Bose–Hubbard model on the three-leg ladder at filling 1

Each site of the infinite three-leg ladder (A sites on the middle leg, B sites on the outer two) holds any number of bosons, n = b†b. An A site (1/3 of all) has 2 middle bonds and 2 rung bonds, and a B site has 2 outer bonds and 1 rung bond.
H = −Σ_middle K_ij − Σ_outer K_ij − 3 Σ_rung K_ij + Σ u_i, with K_ij = b_i†b_j + h.c. and u = 4n(n − 1).
Bound e, the lowest energy per site at mean density ⟨n⟩ = 1.

Bounds and percentage ranges are rounded outwards (lower ends down, upper ends up). Gaps and other percentages come from the printed numbers.

Anderson's bound writes H as a sum of overlapping cluster Hamiltonians h, each at least its lowest level. A chemical potential handles the density: replacing u by v = u + 0.7n shifts e by 0.7. Each h conserves N = Σ n, so small N can be diagonalized (levels at or near the minimum are rounded down, to certified floors). For the tail of large N, h is bounded by a sum of one-site floors, since ±K_ij ≤ n_i + n_j.
A middle bond has h = −K₁₂ + (1/8)(v₁ + v₂). On |1, 1⟩, |2, 0⟩ (symmetrized) it is [0.175, −2; −2, 1.175]. For N = 0…4 the lowest levels are 0, −0.913, −1.3866, −1.383, −0.897. For whole n the floor is 0.5n² − 1.4125n ≥ n − 2.825 on each end, so h ≥ N − 5.65, which is at least −0.65 from N = 5 on.
An outer bond has h = −K₁₂ + 0.2(v₁ + v₂). On |1, 1⟩, |2, 0⟩ (symmetrized) it is [0.28, −2; −2, 1.88]. For N = 0…2 the lowest levels are 0, −0.86, −1.0741. For whole n the floor is 0.8n² − 1.66n ≥ 0.7n − 1.56 on each end, so h ≥ 0.7N − 3.12, which is at least −1.02 from N = 3 on.
A rung bond, from A to B, has h = −3K₁₂ + (3/8)v₁ + 0.6v₂. On |0, 2⟩, |1, 1⟩, |2, 0⟩ it is [5.64, −3√2, 0; −3√2, 0.6825, −3√2; 0, −3√2, 3.525]. For N = 0…3 the lowest levels are 0, −2.66, −3.7233, −2.997. For whole n the floor is 1.5n² − 4.2375n ≥ 3n − 8.475 on A and 2.4n² − 4.98n ≥ 3n − 6.36 on B, so h ≥ 3N − 14.835, which is at least −2.835 from N = 4 on.
So e ≥ −0.7 + 1/3 × (−1.3866) + 2/3 × (−1.0741) + 2/3 × (−3.7233) ≥ −4.361.

For the star of bonds around an A site, let h be 0.82u − 0.21n at the centre, plus the mean of 0.09u + 0.15n − K over its 2 middle neighbours, plus the mean of 0.94u + 0.44n − 4.8K over its 2 rung neighbours. For N = 0…8 the lowest levels are 0, −3.472, −5.445, −6.381, −6.799, −6.9908, −6.9903, −6.808, −6.452, and none is below −5.924 from there to N = 13. For whole n the floor is 3.28n² − 9.29n ≥ 1.05n − 7.56 on the centre, 0.18n² − 0.605n ≥ 1.05n − 3.775 on each of 2 tips and 1.88n² − 4.06n ≥ 1.05n − 3.23 on each of 2 tips, so h ≥ 1.05N − 21.57, which is at least −6.87 from N = 14 on.
For the star of bonds around a B site, let h be 0.38u − 0.05n at the centre, plus the mean of 0.15u + 0.31n − K over its 2 outer neighbours, plus 0.045u + 0.27n − 0.6K for its rung neighbour. For N = 0…8 the lowest levels are 0, −0.861, −1.235, −1.4042, −1.401, −1.227, −0.887, −0.386, 0.275. For whole n the floor is 1.52n² − 3.17n ≥ 0.9n − 2.55 on the centre, 0.3n² − 0.645n ≥ 0.9n − 1.935 on each of 2 tips and 0.18n² − 0.51n ≥ 0.9n − 2.76 on one tip, so h ≥ 0.9N − 9.18, which is at least −1.08 from N = 9 on.
The stars add up to H with u replaced by u + 0.48n, so e ≥ −0.48 + 1/3 × (−6.9908) + 2/3 × (−1.4042) ≥ −3.747.

Trial states bound e from above. The best Gutzwiller product of one-site states that was found has probabilities P(0), P(1), … ≈ 0.265, 0.558, 0.164, 0.013, <0.001, … with |⟨b⟩| = 0.90 on B, and 0.195, 0.509, 0.253, 0.040, 0.003, <0.001, … with |⟨b⟩| = 1.02 on A. From its unrounded amplitudes, on-site energy 2.1444 and hopping −5.427 give e ≤ −3.282. Products of clusters of 2 sites, holding 1/4 of the outer bonds and 1/2 of the rung bonds, give −3.352. Matrix-product states of bond dimension 2, 4, 8 and 12 give −3.463, −3.503, −3.513 and −3.514.

In the table, a cluster's bonds first have equal weights within a class, each with its share of its ends. Then each u, n and bond gets its own weight. The chemical potential is optimized for every entry. Sectors up to the listed N (lower for a row's smaller clusters) are certified one by one, on symmetric states, which hold the lowest level by Perron–Frobenius. Gaps from the reweighted bounds to −3.514 are relative to T = 5.48, the size of the hopping energy in the matrix-product state.
clusters | sites | N ≤ | states in the largest sector | e ≥ (equal) | e ≥ (reweighted) | gap | seconds
bonds | 2, 2, 2 | 24 | 25 | −4.361 | −4.326 | 15% | 0.3
4-rings | 4 | 10 | 146 | −3.816 | −3.816 | 5.5% | 0.1
stars | 5, 4 | 13 | 756 | −3.769 | −3.744 | 4.2% | 0.8
two 4-rings on one bond | 6, 6 | 15 | 7872 | −3.695 | −3.676 | 3.0% | 2
sections 2 sites long | 6 | 15 | 3936 | −3.684 | −3.684 | 3.1% | 0.3

Once averaged over the lattice's symmetries, a state has the same ⟨n⟩, ⟨u⟩ and ⟨K⟩ throughout each class, and reweighting exploits that. The optimum of the equally weighted two 4-rings on one bond has these uncertified averages:
part | averages | its best share of the class's u or K
α: 2 A sites of degree 2 | ⟨n⟩ = 1.14, ⟨u⟩ = 2.62 | 0.06
β: 1 A site of degree 3 | ⟨n⟩ = 1.14, ⟨u⟩ = 2.79 | 0.09
γ: 2 B sites of degree 2 | ⟨n⟩ = 0.93, ⟨u⟩ = 1.44 | 0.22
δ: 1 B site of degree 3 | ⟨n⟩ = 0.92, ⟨u⟩ = 1.45 | 0.25
2 middle bonds α–β | ⟨K⟩ = 2.03 | 0.04
2 rung bonds α–γ | ⟨K⟩ = 1.93 | 0.12
1 rung bond β–δ | ⟨K⟩ = 1.90 | 0.15
2 outer bonds δ–γ | ⟨K⟩ = 1.59 | 0.69
ε: 2 A sites of degree 3 | ⟨n⟩ = 1.14, ⟨u⟩ = 2.75 | 0.85
ζ: 4 B sites of degree 2 | ⟨n⟩ = 0.93, ⟨u⟩ = 1.40 | 0.53
1 middle bond ε–ε | ⟨K⟩ = 2.01 | 0.96
4 rung bonds ε–ζ | ⟨K⟩ = 1.89 | 0.73
2 outer bonds ζ–ζ | ⟨K⟩ = 1.62 | 0.31
After reweighting, ⟨u⟩ = 2.80 on A sites, ⟨u⟩ = 1.41 on B sites, ⟨K⟩ = 2.05 on middle bonds, ⟨K⟩ = 1.90 on rung bonds and ⟨K⟩ = 1.61 on outer bonds. Leaving the weights of n, of u or of the bonds unoptimized gives −3.677, −3.692 or −3.694. With all weights free, also making equivalent sites agree on every P(n) up to n = 4 adds nothing visible. Thus −3.676 ≤ e ≤ −3.514, and the Gutzwiller bound is too high by 4.2% to 7.2% of T.

With the hopping scaled by s, using reweighted sections 2 sites long:
s | e ≥ | Gutzwiller e ≤ | its largest |⟨b⟩|
1/4 | −0.265 | −0.016 | 0.49
1/2 | −1.118 | −0.789 | 0.90
3/4 | −2.333 | −1.967 | 0.98
5/4 | −5.097 | −4.667 | 1.05
3/2 | −6.547 | −6.093 | 1.07
2 | −9.509 | −9.020 | 1.09
As e is concave in s, the true hopping energy at s = 1 is at least (−9.509 + 3.514)/1 = −5.995 and at most (−3.514 + 1.118)/0.5 = −4.792.